# Turning a rounded numerical certificate into a proof: one Si–C σ bond and one empty orbital of the molecule CBC[SiH3]

The molecule C₂H₉BSi (SMILES CBC[SiH3], with its heavy atoms numbered from the left). Bond lengths in Å: C3–Si 1.91. We keep 2 electrons in 3 atom-centred combinations of RHF/6-31G* orbitals, and freeze the other 38. They are 1 = p(B), 2 = sp(C3→Si), 3 = sp(Si→C3).

H = Σ h_pq E_pq + ½ Σ (pq|rs) (E_pq E_rs − δ_qr E_ps), where E_pq = a†_p↑ a_q↑ + a†_p↓ a_q↓. It is defined by these rounded integrals, in units of 10 millihartree, with h_pq = h_qp and (pq|rs) = (qp|rs) = (rs|pq). Any others are zero.
h11 = −33, h22 = −93, h33 = −63, h12 = −10, h13 = −3, h23 = −32
(11|11) = 50, (11|22) = 28, (11|33) = 20, (22|22) = 72, (22|33) = 38, (33|33) = 46
(23|23) = 2
(11|23) = 1, (22|12) = −1, (22|23) = 2, (33|23) = 4

Proved bounds are rounded outwards, and the gaps between them come from the printed numbers. Means, estimates and other approximate numbers below are rounded one at a time, so a list of them can miss its exact total in the last digit, and one that shows as zero may just be small.

Let E be the lowest energy of 2 electrons with total spin 0. A numerical solver can find a sum of squares that nearly equals H − L, but its output is inexact, so it proves nothing as it stands. The aim is to repair it while giving up as little of L as possible. We keep very few digits here, so that the cost of each step shows.

## A trial state

H is small enough to diagonalize numerically, so we use the ground state and its energy to choose a short trial state, allowing up to nine configurations and 30 determinants in all. For an upper bound, mix these configurations, where |0↑↓⟩ means a†_2↑ a†_3↓ acting on the vacuum, and so on:
φ1 = |0↑↓⟩ − |0↓↑⟩
φ2 = |020⟩
φ3 = |002⟩
φ4 = |↑↓0⟩ − |↓↑0⟩
φ5 = |↑0↓⟩ − |↓0↑⟩
φ6 = |200⟩
The determinant |0↑↓⟩ has the energy −93 − 63 + 38 = −118. By the Slater–Condon rules, the lower triangle of ⟨φi|H + 118|φj⟩ is
φ1: 4
φ2: −60, 4
φ3: −56, 2, 38
φ4: −6, −22, 0, 40
φ5: −20, 0, −6, −62, 84
φ6: 0, 0, 0, −20, −6, 102
Take ψ = 43 φ1 + 50 φ2 + 26 φ3 + 14 φ4 + 10 φ5 + 2 φ6. Then ⟨ψ|H + 118|ψ⟩ = −395348 and ⟨ψ|ψ⟩ = 7470, so E ≤ −118 − 395348/7470 ≤ −170.92.

## The solver's answer

Let e_pqrs = E_pq E_rs − δ_qr E_ps, n_p = E_pp and T_pq = E_pq + E_qp, with numbers in place of subscripts, as in e1123, let N count the electrons, and let S² be the square of their total spin. P_pp = a_p↓ a_p↑ and P_pq = a_q↓ a_p↑ + a_p↓ a_q↑ remove singlet pairs. R_pq = (√2 a_q↑ a_p↑, a_q↓ a_p↑ + a_q↑ a_p↓, √2 a_q↓ a_p↓) removes a triplet pair. S_pq = ½ a_p† σ a_q, with σ the Pauli matrices, is a spin vector. Products of vectors are summed over their components. We give the solver a small penalty, refined over three runs, that favours using fewer operators. Here we let the solver use only one-electron operators and the P and R. The solver says that H − L ≈ Σ G_XY X†Y + Z, with L = −170.93, where
Z = (N − 2)(−85.5 − 0.7 n1 + 38.8 n2 + 32.9 n3 + 0.9 T12 + 5.4 T13 + 3.6 T23) + 13.4 S²
vanishes on the states in question. G should be positive semidefinite, which would make the first part a sum of squares. It has these blocks, shown by their lower triangles.

Block 1:
P11: 71.4
P22: 1.3, 0
P33: 5.1, 0.1, 0.4
P12: −1.4, 0, −0.1, 0
P13: −5, −0.1, −0.4, 0.1, 0.3
P23: −2.4, 0, −0.2, 0, 0.2, 0.1

Block 2:
n1: 0.1
E12: −0.1, 0.5
E13: 0.2, −0.7, 0.9
E21: 1, −0.9, 1.2, 13.9
n2: −0.6, 1.9, −2.6, −2.6, 9.5
E23: 0.4, −2, 2.6, −1.4, −10.2, 12.2
E31: 0.4, 0.8, −0.9, 2, −2.3, 2, 16
E32: −0.4, 1, −1.4, −0.9, 5.8, −6.5, −3.3, 3.9
n3: 0.4, −2, 2.6, 0.7, −8.8, 9.9, −0.7, −5.1, 8.8

Block 3:
S11: 0.1
S12: −0.1, 0.4
S13: 0.3, −0.7, 1.3
S21: 0.6, −0.3, 0.7, 4.2
S22: −0.1, 0.9, −1.7, 0.6, 3.1
S23: 0.6, −2.6, 4.6, 0.3, −7.3, 18.2
S31: 1, −1.2, 2.2, 6.2, 0, 3.6, 11.4
S32: −0.5, 1.6, −2.9, −1.3, 3.6, −9.9, −4.6, 6.2
S33: 0.7, −2.2, 3.9, 1.3, −5.3, 14.1, 5.3, −8.5, 11.7

## What is wrong with it

First, the identity isn't exact. To find the error ε = H − L − Z − Σ G X†Y, put everything in normal order, using
P_pr†P_qs = e_pqrs + e_psrq, halved for each P with two equal indices
E_qp†E_rs = e_pqrs + δ_qr E_ps
S_qp†S_rs = ¾ δ_qr E_ps − ¼ e_pqrs − ½ e_psrq
An operator and its adjoint have the same mean in a real state, so we count them together. For example, here are a few coefficients in H, less those in Z and in each block that has them:
e1111: 25 + 10.75 − 35.7 − 0.1 + 0.075 = 0.025
e1112: −1.8 + 2.8 − 1.8 + 0.75 = −0.05
e1222: −2 − 1.8 + 1.4 + 2.25 = −0.15
e2223: 4 − 7.2 + 8.8 − 5.55 = 0.05
e3333: 23 − 22.85 − 0.2 − 8.8 + 8.775 = −0.075
Altogether,
ε = −0.07 − 0.025 E11 − 0.05 E12 − 0.25 E13 + 0.075 E22 − 0.05 E23 + 0.05 E33 + 0.025 e1111 − 0.05 e1112 − 0.05 e1113 + 0.05 e1122 + 0.15 e1123 + 0.1 e1133 + 0.05 e1212 + 0.05 e1213 + 0.05 e1221 − 0.15 e1222 + 0.05 e1223 + 0.05 e1231 + 0.15 e1232 − 0.05 e1233 + 0.05 e1322 + 0.05 e1323 + 0.075 e1331 + 0.1 e1332 + 0.075 e2222 + 0.05 e2223 + 0.05 e2233 + 0.05 e2323 − 0.075 e3333

Second, an optimal G has eigenvalues at zero, and rounding pushes some of them below it. The blocks' lowest eigenvalues, rounded down and checked exactly, are −0.101, −0.118 and −0.134.

## The crudest repair

The mean of each E is at most 2 in size, and that of each e at most 4. Adding up the sizes of the coefficients gives ε ≥ −0.07 − 2·0.5 − 4·1.6 = −7.47. A block whose lowest eigenvalue is −η is at least −η Σ X†X, and each X†X is at most its largest eigenvalue:
block 1: Σ X†X ≤ 1 + 1 + 1 + 2 + 2 + 2 = 9
block 2: Σ X†X ≤ 4 + 2 + 2 + 2 + 4 + 2 + 2 + 2 + 4 = 24
block 3: Σ X†X ≤ 0.75 + 1.5 + 1.5 + 1.5 + 0.75 + 1.5 + 1.5 + 1.5 + 0.75 = 11.25
So E ≥ −170.93 − 7.47 − 9·0.101 − 24·0.118 − 11.25·0.134 = −183.6485.

## Using the number of pairs

That allows every term of ε to be as bad as the limits of 2 and 4 permit, all at once, although its mean in ψ is only about 0.08. A better way is to treat ε like a Hamiltonian. For a fixed number of particles it is a constant plus a sum over pairs, with its one-particle part shared among each particle's partners. So it is at least that constant, plus the number of singlet pairs times the lowest singlet eigenvalue of that two-particle matrix, and the same for triplets. Here the electrons form 1 singlet and 0 triplet pairs, and the 4 holes 3 and 3. With the eigenvalues rounded down,
by electrons, ε ≥ −0.07 − 0.246 = −0.316
by holes, ε ≥ 0.73 − 3·0.303 − 3·0.211 = −0.812

The same method applies to the sum of the terms −η Σ X†X, whose mean in ψ is about −1.51. By electrons, it is at least −1.548. By holes, it is at least −2.325 − 3·0.158 + 3·0.382 = −1.653. So E ≥ −170.93 − 0.316 − 1.548 = −172.794.

## Letting the pair blocks absorb the errors

An error only matters in the directions where G is nearly zero. Elsewhere G can absorb it for nothing. The blocks of P and R are themselves a two-particle matrix for electrons, and those of their adjoints are one for holes. So add ε, and the terms −η Σ X†X of all the other blocks, to one of these before taking its lowest eigenvalues.
With block 1, by electrons, the sum is at least −0.07 − 1.6 = −1.67.
So E ≥ −170.93 − 1.67 = −172.6.

## Raising only the cheap diagonal entries

Adding η to every diagonal entry of a block costs η times the mean of Σ X†X. It may be cheaper to raise only the entries that its negative directions need, and among those to prefer an X†X with a small mean in ψ.
In block 2 the means are about 0.08, 1.27, 0.73, 0.13, 1.89, 1.20, 0.11, 1.71 and 0.88. Adding 0.03 for n1, 0.16 for E12, 0.1 for E13, 0.15 for n2, 0.13 for E23 and 0.07 for E32 makes it positive.
In block 3 the means are about 0.06, 0.87, 0.51, 0.02, 0.41, 0.16, 0.04, 0.54 and 0.39. Adding 0.27 for S11, 0.08 for S12, 0.15 for S13, 0.04 for S21, 0.1 for S22, 0.19 for S31, 0.07 for S32 and 0.1 for S33 makes it positive.
With these in place of the terms in η, the sum by electrons is at least −0.07 − 1.166 = −1.236. So E ≥ −170.93 − 1.236 = −172.166.

## Writing out the squares instead

Another way to make a block positive is to write it as explicit squares. Complete the square on its largest diagonal entry, round the coefficients, and repeat until only rounding errors are left. Squares are positive however they are rounded, and what is left of the block joins ε.
block 2: 16|E31 + 0.03 n1 + 0.05 E12 − 0.06 E13 + 0.13 E21 − 0.14 n2 + 0.13 E23 − 0.21 E32 − 0.04 n3|² + 13.6|E21 + 0.07 n1 − 0.07 E12 + 0.1 E13 − 0.17 n2 − 0.12 E23 − 0.03 E32 + 0.06 n3|² + 11.7|E23 + 0.04 n1 − 0.19 E12 + 0.25 E13 − 0.87 n2 − 0.52 E32 + 0.86 n3|²
block 3: 18.2|S23 + 0.03 S11 − 0.14 S12 + 0.25 S13 + 0.02 S21 − 0.4 S22 + 0.2 S31 − 0.54 S32 + 0.77 S33|² + 10.7|S31 + 0.08 S11 − 0.06 S12 + 0.12 S13 + 0.57 S21 + 0.14 S22 − 0.25 S32 + 0.23 S33|² + 0.72|S21 + 0.14 S11 + 0.16 S12 − 0.17 S13 − 0.15 S22 + 0.59 S32 − 0.53 S33|²
With no terms in η, the sum by electrons is then at least −0.07 − 0.494 = −0.564. So E ≥ −170.93 − 0.564 = −171.494.

## What each repair costs

| repair | loss from L, in millihartree |
| --- | --- |
| adding up the sizes | 127 |
| counting pairs | 18.6 |
| absorbing the errors | 16.7 |
| raising only the cheap entries | 12.4 |
| writing out the squares | 5.64 |

## Result

So, rounding outwards, −171.50 ≤ E ≤ −170.92 is proved for this Hamiltonian. The window is 0.58 wide (about 5.8 millihartree). Diagonalizing in floating point gives E ≈ −170.93, which isn't part of the proof.

# The same method for one Si–C σ bond and one empty orbital of the molecule CBC[SiH3] with its C3–Si bond stretched to 2.20 Å

The molecule C₂H₉BSi (SMILES CBC[SiH3], with its heavy atoms numbered from the left), with its C3–Si bond stretched from 1.91 to 2.20 Å. We keep 2 electrons in 3 atom-centred combinations of RHF/6-31G* orbitals, and freeze the other 38. They are 1 = p(B), 2 = sp(C3→Si), 3 = sp(Si→C3).

H = Σ h_pq E_pq + ½ Σ (pq|rs) (E_pq E_rs − δ_qr E_ps), where E_pq = a†_p↑ a_q↑ + a†_p↓ a_q↓. It is defined by these rounded integrals, in units of 10 millihartree, with h_pq = h_qp and (pq|rs) = (qp|rs) = (rs|pq). Any others are zero.
h11 = −31, h22 = −82, h33 = −64, h12 = −10, h13 = −3, h23 = −23
(11|11) = 50, (11|22) = 28, (11|33) = 19, (22|22) = 69, (22|33) = 34, (33|33) = 46
(23|23) = 1
(22|12) = −1, (22|13) = 1, (22|23) = 1, (33|23) = 3

Let E be the lowest energy of 2 electrons with total spin 0.

## A trial state

H is small enough to diagonalize numerically, so we use the ground state and its energy to choose a short trial state, allowing up to nine configurations and 30 determinants in all. For an upper bound, mix these configurations, where |0↑↓⟩ means a†_2↑ a†_3↓ acting on the vacuum, and so on:
φ1 = |0↑↓⟩ − |0↓↑⟩
φ2 = |020⟩
φ3 = |002⟩
φ4 = |↑↓0⟩ − |↓↑0⟩
φ5 = |↑0↓⟩ − |↓0↑⟩
φ6 = |200⟩
The determinant |0↑↓⟩ has the energy −82 − 64 + 34 = −112. By the Slater–Condon rules, the lower triangle of ⟨φi|H + 112|φj⟩ is
φ1: 2
φ2: −44, 17
φ3: −40, 1, 30
φ4: −4, −22, 0, 54
φ5: −20, 0, −6, −46, 72
φ6: 0, 0, 0, −20, −6, 100
Take ψ = 50 φ1 + 48 φ2 + 31 φ3 + 15 φ4 + 13 φ5 + 3 φ6. Then ⟨ψ|H + 112|ψ⟩ = −322732 and ⟨ψ|ψ⟩ = 9062, so E ≤ −112 − 322732/9062 ≤ −147.61.

## The solver's answer

Here we let the solver use only one-electron operators and the P and R. The solver says that H − L ≈ Σ G_XY X†Y + Z, with L = −147.62, where
Z = (N − 2)(−73.8 + 3.6 n1 + 33.6 n2 + 27.5 n3 − 0.1 T12 + 4.7 T13 + 1.9 T23) + 8.6 S²
vanishes on the states in question. G should be positive semidefinite, which would make the first part a sum of squares. It has these blocks, shown by their lower triangles.

Block 1:
P11: 55.6
P22: 1.7, 0.1
P33: 4.3, 0.1, 0.3
P12: −0.4, 0, 0, 0
P13: −4.2, −0.1, −0.3, 0, 0.3
P23: −2.5, −0.1, −0.2, 0, 0.2, 0.1

Block 2:
n1: 0.1
E12: −0.1, 0.4
E13: 0.1, −0.4, 0.5
E21: 0.8, −0.2, 0.2, 10.4
n2: −0.3, 1.6, −1.8, −0.5, 7.9
E23: 0.1, −1.5, 1.7, −2.7, −7.4, 7.9
E31: 0.4, −0.1, 0.2, 1.2, −4.2, 3.6, 12.4
E32: −0.2, 1, −1.1, 0.6, 5.6, −5.6, −4.8, 4.4
n3: 0.1, −1.6, 1.8, −1.6, −7.3, 7.4, 2.4, −5.1, 7.2

Block 3:
S11: 0.1
S12: −0.1, 0.5
S13: 0.2, −0.9, 1.5
S21: 0.4, 0.9, −1.3, 8.1
S22: 0, 0.6, −0.9, 2.1, 0.8
S23: 0.4, −2.4, 4, −5.6, −2.9, 11.6
S31: 1.1, −1.8, 3.1, 4.6, −0.6, 6.3, 14.7
S32: −0.6, 1.8, −3.1, 1.1, 1.6, −8, −8.4, 7
S33: 0.6, −1.9, 3.2, −1.7, −1.8, 8.5, 8.1, −7.1, 7.2

## What is wrong with it

First, the identity isn't exact.
For example, here are a few coefficients in H, less those in Z and in each block that has them:
e1111: 25 + 2.85 − 27.8 − 0.1 + 0.075 = 0.025
e1113: −9.4 + 8.4 − 1 + 1.95 = −0.05
e1133: 19 − 26.8 − 0.3 − 0.2 + 8.4 = 0.1
e2223: 2 − 3.8 + 0.2 + 3.6 − 1.95 = 0.05
e2233: 34 − 56.8 − 0.1 + 14.6 + 8.4 = 0.1
Altogether,
ε = 0.02 − 0.125 E11 + 0.2 E12 − 0.25 E13 + 0.025 E22 − 0.05 E23 + 0.025 E33 + 0.025 e1111 + 0.05 e1112 − 0.05 e1113 + 0.1 e1133 + 0.05 e1212 + 0.15 e1213 − 0.05 e1221 + 0.05 e1222 + 0.05 e1231 + 0.05 e1232 − 0.05 e1313 + 0.05 e1322 − 0.2 e1323 + 0.05 e1331 − 0.25 e1333 + 0.05 e2223 + 0.1 e2233 + 0.1 e2323 + 0.05 e2332 + 0.1 e2333

Second, an optimal G has eigenvalues at zero, and rounding pushes some of them below it. The blocks' lowest eigenvalues, rounded down and checked exactly, are −0.09, −0.133 and −0.088.

## The crudest repair

Adding up the sizes of the coefficients gives ε ≥ 0.02 − 2·0.675 − 4·1.625 = −7.83. A block whose lowest eigenvalue is −η is at least −η Σ X†X, and each X†X is at most its largest eigenvalue:
block 1: Σ X†X ≤ 1 + 1 + 1 + 2 + 2 + 2 = 9
block 2: Σ X†X ≤ 4 + 2 + 2 + 2 + 4 + 2 + 2 + 2 + 4 = 24
block 3: Σ X†X ≤ 0.75 + 1.5 + 1.5 + 1.5 + 0.75 + 1.5 + 1.5 + 1.5 + 0.75 = 11.25
So E ≥ −147.62 − 7.83 − 9·0.09 − 24·0.133 − 11.25·0.088 = −160.442.

## Using the number of pairs

That allows every term of ε to be as bad as the limits of 2 and 4 permit, all at once, although its mean in ψ is only about 0.18. A better way is to treat ε like a Hamiltonian. Here the electrons form 1 singlet and 0 triplet pairs, and the 4 holes 3 and 3. With the eigenvalues rounded down,
by electrons, ε ≥ 0.02 − 0.504 = −0.484
by holes, ε ≥ 0.62 − 3·0.407 − 3·0.233 = −1.3

The same method applies to the sum of the terms −η Σ X†X, whose mean in ψ is about −1.48. By electrons, it is at least −1.508. By holes, it is at least −2.406 − 3·0.178 + 3·0.446 = −1.602. So E ≥ −147.62 − 0.484 − 1.508 = −149.612.

## Letting the pair blocks absorb the errors

The blocks of P and R are themselves a two-particle matrix for electrons, and those of their adjoints are one for holes. So add ε, and the terms −η Σ X†X of all the other blocks, to one of these before taking its lowest eigenvalues.
With block 1, by electrons, the sum is at least 0.02 − 1.764 = −1.744.
So E ≥ −147.62 − 1.744 = −149.364.

## Raising only the cheap diagonal entries

In block 2 the means are about 0.09, 1.16, 0.84, 0.14, 1.62, 1.35, 0.13, 1.66 and 1.01. Adding 0.09 for n1, 0.08 for E12, 0.16 for E13, 0.18 for E23, 0.09 for E32 and 0.28 for n3 makes it positive.
In block 3 the means are about 0.07, 0.80, 0.57, 0.03, 0.45, 0.19, 0.04, 0.42 and 0.44. Adding 0.06 for S11, 0.11 for S12, 0.01 for S13, 0.06 for S22, 0.07 for S23, 0.02 for S32 and 0.12 for S33 makes it positive.
With these in place of the terms in η, the sum by electrons is at least 0.02 − 2.017 = −1.997. So E ≥ −147.62 − 1.997 = −149.617.

## Writing out the squares instead

block 2: 12.4|E31 + 0.03 n1 − 0.01 E12 + 0.02 E13 + 0.1 E21 − 0.34 n2 + 0.29 E23 − 0.39 E32 + 0.19 n3|² + 10.3|E21 + 0.07 n1 − 0.02 E12 + 0.02 E13 − 0.01 n2 − 0.3 E23 + 0.11 E32 − 0.18 n3|² + 6.47|n2 − 0.03 n1 + 0.24 E12 − 0.27 E13 − 0.96 E23 + 0.61 E32 − 1.01 n3|²
block 3: 14.7|S31 + 0.07 S11 − 0.12 S12 + 0.21 S13 + 0.31 S21 − 0.04 S22 + 0.43 S23 − 0.57 S32 + 0.55 S33|² + 8.88|S23 − 0.18 S12 + 0.3 S13 − 0.85 S21 − 0.3 S22 − 0.5 S32 + 0.57 S33|² + 0.27|S21 + 0.3 S11 + 0.32 S12 + 0.03 S13 + 0.07 S22 − 0.28 S32 + 0.35 S33|²
With no terms in η, the sum by electrons is then at least 0.02 − 0.686 = −0.666. So E ≥ −147.62 − 0.666 = −148.286.

## What each repair costs

| repair | loss from L, in millihartree |
| --- | --- |
| adding up the sizes | 128 |
| counting pairs | 19.9 |
| absorbing the errors | 17.4 |
| raising only the cheap entries | 20.0 |
| writing out the squares | 6.66 |

## Result

So, rounding outwards, −148.29 ≤ E ≤ −147.61 is proved for this Hamiltonian. The window is 0.68 wide (about 6.8 millihartree). Diagonalizing in floating point gives E ≈ −147.62, which isn't part of the proof.

# The same method for one Si–C σ bond and one empty orbital of the molecule CBC[SiH3] with its C3–Si bond stretched to 4.60 Å

The molecule C₂H₉BSi (SMILES CBC[SiH3], with its heavy atoms numbered from the left), with its C3–Si bond stretched from 1.91 to 4.60 Å. We keep 2 electrons in 3 atom-centred combinations of RHF/6-31G* orbitals, and freeze the other 38. They are 1 = p(B), 2 = p(C3→Si), 3 = sp(Si→C3).

H = Σ h_pq E_pq + ½ Σ (pq|rs) (E_pq E_rs − δ_qr E_ps), where E_pq = a†_p↑ a_q↑ + a†_p↓ a_q↓. It is defined by these rounded integrals, in units of 10 millihartree, with h_pq = h_qp and (pq|rs) = (qp|rs) = (rs|pq). Any others are zero.
h11 = −22, h22 = −50, h33 = −48, h12 = −11, h13 = −1, h23 = −2
(11|11) = 49, (11|22) = 28, (11|33) = 12, (22|22) = 57, (22|33) = 15, (33|33) = 38
(12|12) = 1
(11|12) = −1, (22|12) = −1, (22|23) = −1

Let E be the lowest energy of 2 electrons with total spin 0.

## A trial state

H is small enough to diagonalize numerically, so we use the ground state and its energy to choose a short trial state, allowing up to nine configurations and 30 determinants in all. For an upper bound, mix these configurations, where |0↑↓⟩ means a†_2↑ a†_3↓ acting on the vacuum, and so on:
φ1 = |0↑↓⟩ − |0↓↑⟩
φ2 = |↑0↓⟩ − |↓0↑⟩
φ3 = |020⟩
φ4 = |002⟩
φ5 = |↑↓0⟩ − |↓↑0⟩
The determinant |0↑↓⟩ has the energy −50 − 48 + 15 = −83. By the Slater–Condon rules, the lower triangle of ⟨φi|H + 83|φj⟩ is
φ1: 0
φ2: −22, 50
φ3: −6, 0, 40
φ4: −4, −2, 0, 25
φ5: −2, −4, −24, 0, 80
Take ψ = 50 φ1 + 19 φ2 + 9 φ3 + 8 φ4 + 4 φ5. Then ⟨ψ|H + 83|ψ⟩ = −29974 and ⟨ψ|ψ⟩ = 5899, so E ≤ −83 − 29974/5899 ≤ −88.08.

## The solver's answer

Here we let the solver use only one-electron operators and the P and R. The solver says that H − L ≈ Σ G_XY X†Y + Z, with L = −88.12, where
Z = (N − 2)(−44.1 + 12.2 n1 + 20.6 n2 + 12.2 n3 − 3.9 T12 + 0.3 T13 − 0.4 T23) + 0.1 S²
vanishes on the states in question. G should be positive semidefinite, which would make the first part a sum of squares. It has these blocks, shown by their lower triangles.

Block 1:
P11: 24.6
P22: 2.9, 0.3
P33: 0.2, 0, 0
P12: 2.6, 0.3, 0, 0.3
P13: 1.6, 0.2, 0, 0.2, 0.1
P23: −1.5, −0.2, 0, −0.2, −0.1, 0.1

Block 2:
n1: 0.4
E12: −0.7, 1.5
E13: 0.1, −0.3, 0.1
E21: 0.4, −0.7, 0.1, 0.4
n2: −1.7, 3.5, −0.7, −1.7, 8.1
E23: 0.3, −0.6, 0.1, 0.3, −1.3, 0.2
E31: −0.6, 0.7, −0.1, −0.2, 1.2, −0.2, 7.7
E32: 0, 0.2, −0.1, −0.2, 0.8, −0.1, −2.7, 1.1
n3: 1.6, −3.2, 0.7, 1.6, −7.5, 1.2, −1.3, −0.6, 7

Block 3:
S11: 0.3
S12: −0.2, 0.1
S13: −0.1, 0, 0.1
S21: −0.7, 0.3, 0.3, 2.8
S22: 0.3, −0.1, −0.1, −1, 0.3
S23: −0.2, 0.1, 0.4, 0.8, −0.4, 1
S31: 2.1, −1.1, 0, 0.4, 0.2, −0.2, 31.2
S32: −0.6, 0.4, −0.1, −0.8, 0.1, −0.1, −11.9, 4.7
S33: −0.1, 0.1, 0.1, 0.4, −0.1, 0.2, −0.5, 0.1, 0.1

## What is wrong with it

First, the identity isn't exact.
For example, here are a few coefficients in H, less those in Z and in each block that has them:
e1111: 24.5 − 12.125 − 12.3 − 0.4 + 0.225 = −0.1
e1112: −2 + 7.8 − 5.2 + 0.6 − 1.35 = −0.15
e1122: 28 − 32.75 − 0.3 + 3.4 + 1.6 = −0.05
e1222: −2 + 7.8 − 0.6 − 3.6 − 1.65 = −0.05
e2233: 15 − 32.75 − 0.1 + 15 + 2.8 = −0.05
Altogether,
ε = −0.08 + 0.05 E12 + 0.1 E13 + 0.1 E22 + 0.05 E23 + 0.025 E33 − 0.1 e1111 − 0.15 e1112 + 0.2 e1113 − 0.05 e1122 − 0.2 e1123 − 0.05 e1133 − 0.05 e1212 + 0.2 e1213 − 0.075 e1221 − 0.05 e1222 + 0.1 e1223 + 0.15 e1232 − 0.05 e1233 + 0.05 e1322 + 0.15 e1323 − 0.075 e1331 + 0.15 e1332 − 0.05 e2222 − 0.25 e2223 − 0.05 e2233 + 0.05 e2323 + 0.025 e2332 + 0.05 e2333 − 0.05 e3333

Second, an optimal G has eigenvalues at zero, and rounding pushes some of them below it. The blocks' lowest eigenvalues, rounded down and checked exactly, are −0.068, −0.112 and −0.151.

## The crudest repair

Adding up the sizes of the coefficients gives ε ≥ −0.08 − 2·0.325 − 4·2.375 = −10.23. A block whose lowest eigenvalue is −η is at least −η Σ X†X, and each X†X is at most its largest eigenvalue:
block 1: Σ X†X ≤ 1 + 1 + 1 + 2 + 2 + 2 = 9
block 2: Σ X†X ≤ 4 + 2 + 2 + 2 + 4 + 2 + 2 + 2 + 4 = 24
block 3: Σ X†X ≤ 0.75 + 1.5 + 1.5 + 1.5 + 0.75 + 1.5 + 1.5 + 1.5 + 0.75 = 11.25
So E ≥ −88.12 − 10.23 − 9·0.068 − 24·0.112 − 11.25·0.151 = −103.34875.

## Using the number of pairs

That allows every term of ε to be as bad as the limits of 2 and 4 permit, all at once, although its mean in ψ is only about 0.05. A better way is to treat ε like a Hamiltonian. Here the electrons form 1 singlet and 0 triplet pairs, and the 4 holes 3 and 3. With the eigenvalues rounded down,
by electrons, ε ≥ −0.08 − 0.398 = −0.478
by holes, ε ≥ −0.58 − 3·0.235 + 3·0.007 = −1.264

The same method applies to the sum of the terms −η Σ X†X, whose mean in ψ is about −1.48. By electrons, it is at least −1.485. By holes, it is at least −1.956 − 3·0.15 + 3·0.283 = −1.557. So E ≥ −88.12 − 0.478 − 1.485 = −90.083.

## Letting the pair blocks absorb the errors

The blocks of P and R are themselves a two-particle matrix for electrons, and those of their adjoints are one for holes. So add ε, and the terms −η Σ X†X of all the other blocks, to one of these before taking its lowest eigenvalues.
With block 1, by electrons, the sum is at least −0.08 − 1.604 = −1.684.
So E ≥ −88.12 − 1.684 = −89.804.

## Raising only the cheap diagonal entries

In block 2 the means are about 0.13, 0.89, 1.11, 0.13, 0.91, 1.84, 0.25, 1.73 and 1.01. Adding 0.11 for n1, 0.14 for E12, 0.07 for E13, 0.14 for E21, 0.17 for n2, 0.05 for E23 and 0.13 for E32 makes it positive.
In block 3 the means are about 0.10, 0.66, 0.65, 0.09, 0.64, 0.11, 0.00, 0.02 and 0.73. Adding 0.28 for S11, 0.1 for S12, 0.16 for S13, 0.18 for S22, 0.17 for S32 and 0.03 for S33 makes it positive.
With these in place of the terms in η, the sum by electrons is at least −0.08 − 1.631 = −1.711. So E ≥ −88.12 − 1.711 = −89.831.

## Writing out the squares instead

block 2: 8.1|n2 − 0.21 n1 + 0.43 E12 − 0.09 E13 − 0.21 E21 − 0.16 E23 + 0.15 E31 + 0.1 E32 − 0.93 n3|² + 7.52|E31 − 0.05 n1 + 0.02 E12 + 0.01 E21 − 0.38 E32 − 0.02 n3|²
block 3: 31.2|S31 + 0.07 S11 − 0.04 S12 + 0.01 S21 + 0.01 S22 − 0.01 S23 − 0.38 S32 − 0.02 S33|² + 2.8|S21 − 0.26 S11 + 0.11 S12 + 0.11 S13 − 0.36 S22 + 0.29 S23 − 0.24 S32 + 0.15 S33|² + 0.76|S23 + 0.04 S11 + 0.41 S13 − 0.14 S22 − 0.03 S32 + 0.09 S33|²
With no terms in η, the sum by electrons is then at least −0.08 − 0.614 = −0.694. So E ≥ −88.12 − 0.694 = −88.814.

## What each repair costs

| repair | loss from L, in millihartree |
| --- | --- |
| adding up the sizes | 152 |
| counting pairs | 19.6 |
| absorbing the errors | 16.8 |
| raising only the cheap entries | 17.1 |
| writing out the squares | 6.94 |

## Result

So, rounding outwards, −88.82 ≤ E ≤ −88.08 is proved for this Hamiltonian. The window is 0.74 wide (about 7.4 millihartree). Diagonalizing in floating point gives E ≈ −88.12, which isn't part of the proof.